Charge transfer with three strictly correlated electrons on 9 sites of a square lattice

A finite lattice model has three electrons, at most one per site. The sites are A (0,0), B (0,1), C (0,2), D (1,2), E (3,0), F (4,0), G (5,0), H (6,0), J (4,1):

  A     E F G H
  B       J
  C D

The gate-screened pair energy 120(1/r − 1/√(r² + 9)) is rounded to w = 82, 49, 27, 22, 13, 12, 10, 8, 6, 6, 5, 3, 3, 3, 2, 2, 2 at squared distances r² = 1, 2, 4, 5, 8, 9, 10, 13, 16, 17, 20, 25, 26, 29, 36, 37, 40. For 0 ≤ x ≤ 0.6 the mean occupations are ρ = A x, B 0.2, C x, D 0.2, E 0.3, F 0.4, G 0.5, H 0.8 − x, J 0.6 − x. A plan is a mixture of configurations (lists of occupied sites) with these means, and V(x) is the least mean repulsion of any plan.

The pair energies are
   B  C  D  E  F  G  H  J
A 82 27 22 12  6  3  2  6
B    82 49 10  6  3  2  6
C       82  8  5  3  2  6
D          13  8  5  3 10
E             82 27 12 49
F                82 27 82
G                   82 49
H                      22

Lower bounds. For a potential u on the sites, let c be the least of repulsion minus summed u over the 84 configurations. Averaging over a plan gives V(x) ≥ c + Σ u_i ρ_i(x), a line of slope u_A + u_C − u_H − u_J. Each u below is optimal at the stated x, and a configuration that attains c is in brackets.
1. At x = 0, u = (1, 1, 0, 4, 65, 113, 135, 96, 97) has c = 35 − 210 = −175 (AFH) and Σuρ = 268.2 − 192x, so V ≥ 93.2 − 192x.
2. At x = 0.6, u = (5, 5, 3, 0, 10, 21, 16, 0, 16) has c = 38 − 29 = 9 (ACF) and Σuρ = 30 − 8x, so V ≥ 39 − 8x.
3. Lines 1 and 2 cross at x ≈ 0.29, where u = (1, 1, 0, 4, 54, 78, 111, 83, 73) has c = 35 − 162 = −127 (AFH) and Σuρ = 214.1 − 155x, so V ≥ 87.1 − 155x.
4. Lines 1 and 3 cross at x ≈ 0.16, where u = (1, 1, 0, 4, 68, 106, 125, 83, 87) has c = 35 − 190 = −155 (AFH) and Σuρ = 244.9 − 169x, so V ≥ 89.9 − 169x.
5. Lines 2 and 3 cross at x ≈ 0.33, where u = (1, 1, 0, 4, 13, 37, 31, 3, 32) has c = 36 − 42 = −6 (ADF) and Σuρ = 56.8 − 34x, so V ≥ 50.8 − 34x.
6. Lines 1 and 4 cross at x ≈ 0.14, where u = (1, 1, 0, 4, 68, 116, 135, 93, 97) has c = 35 − 210 = −175 (AFH) and Σuρ = 267.9 − 189x, so V ≥ 92.9 − 189x.
7. Lines 2 and 5 cross at x ≈ 0.45, where u = (4, 4, 3, 1, 10, 34, 28, 0, 29) has c = 38 − 41 = −3 (ACF) and Σuρ = 49 − 22x, so V ≥ 46 − 22x.

Upper bounds. At both ends, and wherever the highest line changes, a plan attains it:
x = 0: 0.2 BGJ + 0.2 DFH + 0.2 EGH + 0.2 FHJ + 0.1 EHJ + 0.1 GHJ costs 0.2·58 + 0.2·38 + 0.2·121 + 0.2·131 + 0.1·83 + 0.1·153 = 93.2.
Lines 1 and 6, x = 0.3/3 = 0.1: 0.2 BGJ + 0.2 DFH + 0.2 EGH + 0.1 AGJ + 0.1 CFH + 0.1 EHJ + 0.1 FHJ costs 0.2·58 + 0.2·38 + 0.2·121 + 0.1·58 + 0.1·34 + 0.1·83 + 0.1·131 = 74.
Lines 6 and 4, x = 3/20 = 0.15: 0.2 DFH + 0.15 AGJ + 0.15 BGJ + 0.15 CFH + 0.15 EGH + 0.1 EHJ + 0.05 BFH + 0.05 EGJ costs 0.2·38 + 0.15·58 + 0.15·58 + 0.15·34 + 0.15·121 + 0.1·83 + 0.05·35 + 0.05·125 = 64.55.
Lines 4 and 3, x = 2.8/14 = 0.2: 0.2 AGJ + 0.2 DFH + 0.1 BFH + 0.1 BGJ + 0.1 CEG + 0.1 CFH + 0.1 EGH + 0.1 EHJ costs 0.2·58 + 0.2·38 + 0.1·35 + 0.1·58 + 0.1·38 + 0.1·34 + 0.1·121 + 0.1·83 = 56.1.
Lines 3 and 5, x = 36.3/121 = 0.3: 0.3 CEG + 0.2 AGJ + 0.2 BFH + 0.2 DFH + 0.1 AHJ costs 0.3·38 + 0.2·58 + 0.2·35 + 0.2·38 + 0.1·30 = 40.6.
Lines 5 and 7, x = 4.8/12 = 0.4: 0.3 CEG + 0.2 BFH + 0.1 ADF + 0.1 ADG + 0.1 AGJ + 0.1 AHJ + 0.1 CFH costs 0.3·38 + 0.2·35 + 0.1·36 + 0.1·30 + 0.1·58 + 0.1·30 + 0.1·34 = 37.2.
Lines 7 and 2, x = 7/14 = 0.5: 0.3 CEG + 0.2 ACF + 0.2 ADG + 0.2 BFH + 0.1 AHJ costs 0.3·38 + 0.2·38 + 0.2·30 + 0.2·35 + 0.1·30 = 35.
x = 0.6: 0.3 ACF + 0.2 ADG + 0.1 ACG + 0.1 BEG + 0.1 BFH + 0.1 CEG + 0.1 CEH costs 0.3·38 + 0.2·30 + 0.1·33 + 0.1·40 + 0.1·35 + 0.1·38 + 0.1·22 = 34.2.
Mixing neighbouring plans attains it in between, so V is exact throughout. Its greatest sag below its end-to-end chord is 23.1, and relative to that the largest gap was 21% with 2 lines, 14% with 3 or 4 and 2.8% with 5 or 6.

At a kink two potentials are optimal, so their difference stops a combination of counts n from fluctuating:
x | slope | in every optimal plan
0.1 | −192 → −189 | n(EF) − n(H) = 0
0.15 | −189 → −169 | n(FGHJ) = 2
0.2 | −169 → −155 | 2n(F) + n(EGJ) = 2
0.3 | −155 → −34 | 80n(GH) + 41n(EFJ) = 121
0.4 | −34 → −22 | n(ABC) = 1
0.5 | −22 → −8 | n(AB) − n(D) − 12n(G) − 13n(FJ) = −12, and also n(ABE) = 1
For any bias b between −155 and −34, V(x) − bx is least at x = 0.3.